Nine impenetrable particles of unequal masses

Point particles of masses 3, 1, 1, 2, 4, 3, 3, 4 and 4 keep that order in a hard box of length 1. H = −Σ(1/mᵢ)∂ᵢ², and ψ vanishes at every contact, so this is a billiard in a 9-simplex. Bound its ground energy E, in units of π².

Bounds are rounded outwards (lower ones down, upper ones up). Percentages come from the printed bounds.

Equal masses m are free fermions with E = 285/m, and adding mass lowers E, so 285/4 ≤ E ≤ 285.

Let s₀, …, s₉ be the gaps. Their product φ is positive, and its local energy Hφ/φ, whose minimum is a lower bound (Barta), is 2/(3s₀s₁) + 2/(s₁s₂) + 2/(s₂s₃) + 1/(s₃s₄) + 1/(2s₄s₅) + 2/(3s₅s₆) + 2/(3s₆s₇) + 1/(2s₇s₈) + 1/(2s₈s₉). Apply AM–GM with the weights (6, 8, 8, 6, 4, 5, 6, 4, 6)/53. The resulting monomial is least at s = (6, 14, 16, 14, 10, 9, 11, 10, 10, 6)/106, so π²E ≥ 8×53³/(6¹²·8¹⁶·9⁹·10³⁰·11¹¹·12⁶·14²⁸·15⁵·16²⁴·18¹²·24⁶)^(1/53), or E ≥ 73.15.

Dropping the kinetic energy of every (k + 1)-th particle turns it into a wall that may stand anywhere. A block between walls costs e/length², and by Hölder the blocks together cost at least (Σ∛e)³. Unequal blocks are triangles and tetrahedra, certified by finite elements. Their e and all cube roots are rounded down.

k | frozen particles | blocks' masses and e | cost
1 | 1, 3, 5, 7, 9 | (1) 1; (2) 1/2; (3) 1/3; (4) 1/4 | (1 + 0.793 + 0.693 + 0.629)³ ≥ 30.22
1 | 2, 4, 6, 8 | (3) 1/3; (1) 1; (4) 1/4; (3) 1/3; (4) 1/4 | (0.693 + 1 + 0.629 + 0.693 + 0.629)³ ≥ 48.38
2 | 1, 4, 7 | (1, 1) 5; (4, 3) 1.450; (4, 4) 5/4 | (1.709 + 1.131 + 1.077)³ ≥ 60.09
2 | 2, 5, 8 | (3) 1/3; (1, 2) 3.643; (3, 3) 5/3; (4) 1/4 | (0.693 + 1.538 + 1.185 + 0.629)³ ≥ 66.18
2 | 3, 6, 9 | (3, 1) 3.111; (2, 4) 1.821; (3, 4) 1.450 | (1.459 + 1.221 + 1.131)³ ≥ 55.34
3 | 1, 5, 9 | (1, 1, 2) 11.25; (3, 3, 4) 4.237 | (2.240 + 1.618)³ ≥ 57.42
3 | 2, 6 | (3) 1/3; (1, 2, 4) 7.518; (3, 4, 4) 3.888 | (0.693 + 1.958 + 1.572)³ ≥ 75.31
3 | 3, 7 | (3, 1) 3.111; (2, 4, 3) 5.043; (4, 4) 5/4 | (1.459 + 1.714 + 1.077)³ ≥ 76.76
3 | 4, 8 | (3, 1, 1) 10.12; (4, 3, 3) 4.237; (4) 1/4 | (2.163 + 1.618 + 0.629)³ ≥ 85.76

Each particle moves in k of its k + 1 rows, so E ≥ 30.22 + 48.38 ≥ 78.60, E ≥ (60.09 + 66.18 + 55.34)/2 ≥ 90.80 and E ≥ (57.42 + 75.31 + 76.76 + 85.76)/3 ≥ 98.41. From above, try Πsᵃ, with a power a for each gap.

gap | adjacent Σ1/m | a | Σ(1/m)/(2a − 1) | mean s
s₀ | 1/3 | 1 | 1/3 | 3/38 = 0.079
s₁ | 1/3 + 1 = 4/3 | 7/4 | 8/15 | 4.5/38 = 0.118
s₂ | 1 + 1 = 2 | 2 | 2/3 | 5/38 = 0.132
s₃ | 1 + 1/2 = 3/2 | 7/4 | 3/5 | 4.5/38 = 0.118
s₄ | 1/2 + 1/4 = 3/4 | 3/2 | 3/8 | 4/38 = 0.105
s₅ | 1/4 + 1/3 = 7/12 | 5/4 | 7/18 | 3.5/38 = 0.092
s₆ | 1/3 + 1/3 = 2/3 | 5/4 | 4/9 | 3.5/38 = 0.092
s₇ | 1/3 + 1/4 = 7/12 | 5/4 | 7/18 | 3.5/38 = 0.092
s₈ | 1/4 + 1/4 = 1/2 | 5/4 | 1/3 | 3.5/38 = 0.092
s₉ | 1/4 | 1 | 1/4 | 3/38 = 0.079

With Σ(2a + 1) = 38 and the fourth column's sum, Dirichlet's integral gives π²E ≤ 37×36×(1553/360)/4. A polynomial factor improves on it:

degree | terms | E ≤ | excess over 98.41 | time
0 | 1 | 145.6 | 48% | 10 ms
1 | 10 | 144.1 | 46% | 10 ms
2 | 55 | 133.0 | 35% | 20 ms
3 | 220 | 129.7 | 32% | 0.1 s

So 98.41 ≤ E ≤ 129.7, where the lower bound is that of k = 3. The last trial state has the mean gaps (0.077, 0.122, 0.140, 0.127, 0.101, 0.091, 0.095, 0.091, 0.086, 0.070).